Weighted clusters for the spin-1/2 XY model on the square lattice with third-neighbour bonds, J = (1, 0.4), Δ = 0

Spins 1/2 sit on the infinite square lattice with third-neighbour bonds. Its 2D cell has one site (A), and A(1,0) is A shifted by (1,0) cells. Each cell's four bonds form two symmetry classes:
class 1, J₁ = 1: A–A(1,0), A–A(0,1) (first neighbours, making a connected net)
class 2, J₂ = 0.4: A–A(2,0), A–A(0,2) (third neighbours, making separate nets)
H = Σ J (SˣᵢSˣⱼ + SʸᵢSʸⱼ + Δ SᶻᵢSᶻⱼ) counts each bond once, with Δ = 0 and ħ = 1. Bound the ground-state energy per site, e.

Bounds are rounded outwards (lower ones down, upper ones up), and a tiny safety margin can shift even round values. Unless stated otherwise, gaps and percentages come from the printed numbers.

Let t₁, t₂ be the means of ⟨SˣSˣ + SʸSʸ⟩ over each class and z₁, z₂ those of ⟨SᶻSᶻ⟩ over each class. Then e = 2t₁ + 0.8 t₂. One bond splits by its total Sᶻ, with levels −0.5, 0.5, 0 in class 1; −0.2, 0.2, 0 in class 2. Term by term, e ≥ −2 × 0.5 − 2 × 0.2 = −1.4000.

Any state bounds e from above. These repeat a unit along the given cell vectors, perhaps with commuting or disjoint gates on top, so that interval arithmetic can evaluate them on the infinite lattice.
optimized unit | repeated by | e ≤
eleven unentangled spins | (5,−6) (1,1) | −0.3558
eleven spins with 44 commuting gates exp(−iθSᶻSᶻ), one a bond, in local axes | (5,−6) (1,1) | −0.3805
one 15-site cluster | (4,1) (1,4) | −0.3801
one 15-site cluster joined by three 4-site and one 3-site gate | (4,1) (1,4) | −0.3902

For Anderson's cluster bound, spread one cell's total couplings, 2 for t₁, 0.8 for t₂, 0 for z₁ and 0 for z₂, over the matching terms in a cluster, to make an operator W. Averaged over its symmetry copies, ⟨W⟩ = e in the ground state, so e ≥ λ for its lowest eigenvalue λ. The weights can be tuned, and other terms added with weights that cancel over equivalent places, since neither changes that average. These are six of 50 clusters tried with tuned weights, each the best trade-off of bound and simplicity in its size range, except V, picked as a weaker contrast:
I, A with four of its eight neighbours: A, A(1,0), A(−1,0), A(0,1), A(0,−1)
II, a triangle with four of its 16 neighbours: A, A(1,0), A(−1,0), A(0,1), A(0,−1), A(0,2), A(0,−2)
III, A with its eight neighbours: A, A(1,0), A(−1,0), A(0,1), A(0,−1), A(2,0), A(−2,0), A(0,2), A(0,−2)
IV, a class-1 square with eight of its 16 neighbours: A, A(1,0), A(1,1), A(0,1), A(−1,0), A(0,−1), A(2,0), A(1,−1), A(−1,1), A(0,2), A(2,1), A(1,2)
V, a class-2 square with four of its 20 neighbours and four further sites: A, A(2,0), A(2,2), A(0,2), A(1,0), A(0,1), A(2,1), A(1,2), A(1,−1), A(−1,1), A(3,1), A(1,3)
VI, a square with six of its 18 neighbours and four further sites: A, A(1,0), A(1,2), A(0,2), A(0,1), A(1,1), A(−1,1), A(2,1), A(−2,1), A(3,1), A(−1,0), A(2,0), A(−1,2), A(2,2)

The table has certified lower bounds on e, with the number of free weights in brackets. The gap is from a row's best bound to the best trial state's energy, relative to that energy's magnitude, 0.3902.
cluster | sites | bonds by class | equal weights | tuned weights | added pair terms | added four-site terms | gap | seconds
I | 5 | 4+2 | −0.4675 | none free | none free | none free | 20% | <0.1
II | 7 | 6+4 | −0.5484 | −0.4378 (8) | none free | −0.4376 (18) | 12% | 0.4
III | 9 | 8+6 | −0.5567 | −0.4321 (4) | none free | −0.4320 (6) | 11% | 0.8
IV | 12 | 16+8 | −0.5347 | −0.4249 (4) | −0.4237 (10) | not run | 8.6% | 1
V | 12 | 12+6 | −0.5897 | −0.4700 (4) | −0.4653 (10) | not run | 19% | 2
VI | 14 | 19+12 | −0.4719 | −0.4204 (20) | −0.4193 (40) | not run | 7.5% | 15
On VI, tuned weights close 63% of the gap from −0.4719 and added pair terms 1.3%. The 9 sites of III beat the 12 of V by 0.0333.

Number the sites of IV from 1 to 12. Each row's terms share its weight evenly.
for | terms | equal weight | mean in a ground state of that W | tuned weight
t₁ | 1–2, 1–4, 2–3, 3–4 | 0.5 | −0.004 | 0.99
t₁ | 1–5, 1–6, 2–7, 2–8, 3–11, 3–12, 4–9, 4–10 | 1 | −0.209 | 0.98
t₁ | 5–9, 6–8, 7–11, 10–12 | 0.5 | −0.354 | 0.03
t₂ | 1–7, 1–10, 2–5, 2–12, 3–8, 3–9, 4–6, 4–11 | 0.8 | −0.183 | 0.8
z₁ | 1–2, 1–4, 2–3, 3–4 | 0 | −0.006 | 0
z₁ | 1–5, 1–6, 2–7, 2–8, 3–11, 3–12, 4–9, 4–10 | 0 | −0.060 | 0.04
z₁ | 5–9, 6–8, 7–11, 10–12 | 0 | −0.123 | −0.04
z₂ | 1–7, 1–10, 2–5, 2–12, 3–8, 3–9, 4–6, 4–11 | 0 | −0.049 | 0
Equal weights let t₁ be −0.354 on 5–9 but −0.004 on the equivalent 1–2. Tuning gives these two terms the weights 0.0075 and 0.25, and both means become −0.196 in a mixture of the tuned W's lowest states. For total Sᶻ = 0, 1, 2, 3, 4, W's lowest levels are −0.4249, −0.4224, −0.4213, −0.3997, −0.3837, and no other sector goes below the least of them. With these rounded weights, interval Cholesky factorization proves W ≥ −0.4250, so e ≥ −0.4250. The table's −0.4249 comes from a separate certificate, with the weights tuned to seven decimals.

That optimum still tells apart operators that the lattice makes equivalent. Added terms equalize the sets (a), (b) and (c) in turn, each the best of up to four tried, using four of the six further free weights.
set | added terms | mean just before its turn | weight
(a) | Sᶻ₁Sᶻ₁₁, Sᶻ₁Sᶻ₁₂, Sᶻ₄Sᶻ₇, Sᶻ₄Sᶻ₈, Sᶻ₃Sᶻ₅, Sᶻ₃Sᶻ₆, Sᶻ₂Sᶻ₉, Sᶻ₂Sᶻ₁₀ | −0.014 | 0.054
(a) | Sᶻ₅Sᶻ₈, Sᶻ₅Sᶻ₁₀, Sᶻ₆Sᶻ₇, Sᶻ₈Sᶻ₁₁, Sᶻ₆Sᶻ₉, Sᶻ₉Sᶻ₁₂, Sᶻ₁₀Sᶻ₁₁, Sᶻ₇Sᶻ₁₂ | −0.032 | −0.054
(b) | SˣSˣ + SʸSʸ on 1–11, 1–12, 2–9, 2–10, 3–5, 3–6, 4–7, 4–8 | 0.009 | −0.036
(b) | SˣSˣ + SʸSʸ on 5–8, 5–10, 6–7, 6–9, 7–12, 8–11, 9–12, 10–11 | 0.036 | 0.036
(c) | Sᶻ₁Sᶻ₃, Sᶻ₂Sᶻ₄ | 0.023 | 0.024
(c) | Sᶻ₁Sᶻ₈, Sᶻ₂Sᶻ₁₁, Sᶻ₃Sᶻ₇, Sᶻ₄Sᶻ₁₂, Sᶻ₄Sᶻ₅, Sᶻ₂Sᶻ₆, Sᶻ₁Sᶻ₉, Sᶻ₃Sᶻ₁₀ | 0.020 | 0.002
(c) | Sᶻ₅Sᶻ₆, Sᶻ₇Sᶻ₈, Sᶻ₉Sᶻ₁₀, Sᶻ₁₁Sᶻ₁₂ | 0.007 | −0.026
The eight earlier weights are now 0.992, 0.995, 0.013, 0.8, −0.017, 0.028, −0.011, 0. With this rounding, W ≥ −0.4237, so e ≥ −0.4237, a gain of 0.0013. With unrounded weights, the three steps bring 44%, 41% and 15% of the gain.

The best lower bound is the table's entry for VI with added pair terms, whose certificate isn't printed. So −0.4193 ≤ e ≤ −0.3902, which is 0.0344 to 0.0635 below the unentangled state's −0.3558. Diagonalizing 16 sites with periods (3,2) (2,−4) gives an uncertified −0.4072.
uncertified mean | optimum of cluster VI | best trial state | difference × coefficient in e
t₁ | −0.2128 | −0.2189 | −0.0122
t₂ | 0.0079 | 0.0594 | 0.0412
z₁ | −0.0705 | −0.0527 | 0.0000
z₂ | −0.0019 | 0.0033 | 0.0000
The last column adds up to 0.0290, which differs from cluster VI's gap of 0.0291 owing to rounding.

Retuning cluster IV, without added terms, at other values of Δ gives these bounds, beside its uncertified means:
Δ | e ≥ | t₁ | t₂ | z₁ | z₂
−0.6 | −0.4201 | 0.00 | 0.00 | 0.25 | 0.25
−0.4 | −0.3736 | −0.21 | −0.001 | −0.05 | 0.001
−0.2 | −0.3976 | −0.20 | −0.03 | −0.06 | −0.003
0.2 | −0.4547 | −0.19 | −0.05 | −0.08 | 0.0004
0.4 | −0.4865 | −0.19 | −0.05 | −0.08 | 0.003
0.8 | −0.5559 | −0.19 | −0.04 | −0.09 | 0.01
Used as a trial state at another Δ, the original ground state has energy e + (2z₁ + 0.8 z₂)(Δ), which can't be below that row's bound. Since e ≤ −0.3902, Δ = 0.8 gives 2z₁ + 0.8 z₂ ≥ (−0.5559 + 0.3902)/0.8 ≥ −0.208 and Δ = −0.4 gives 2z₁ + 0.8 z₂ ≤ (−0.3736 + 0.3902)/(−0.4) ≤ −0.041.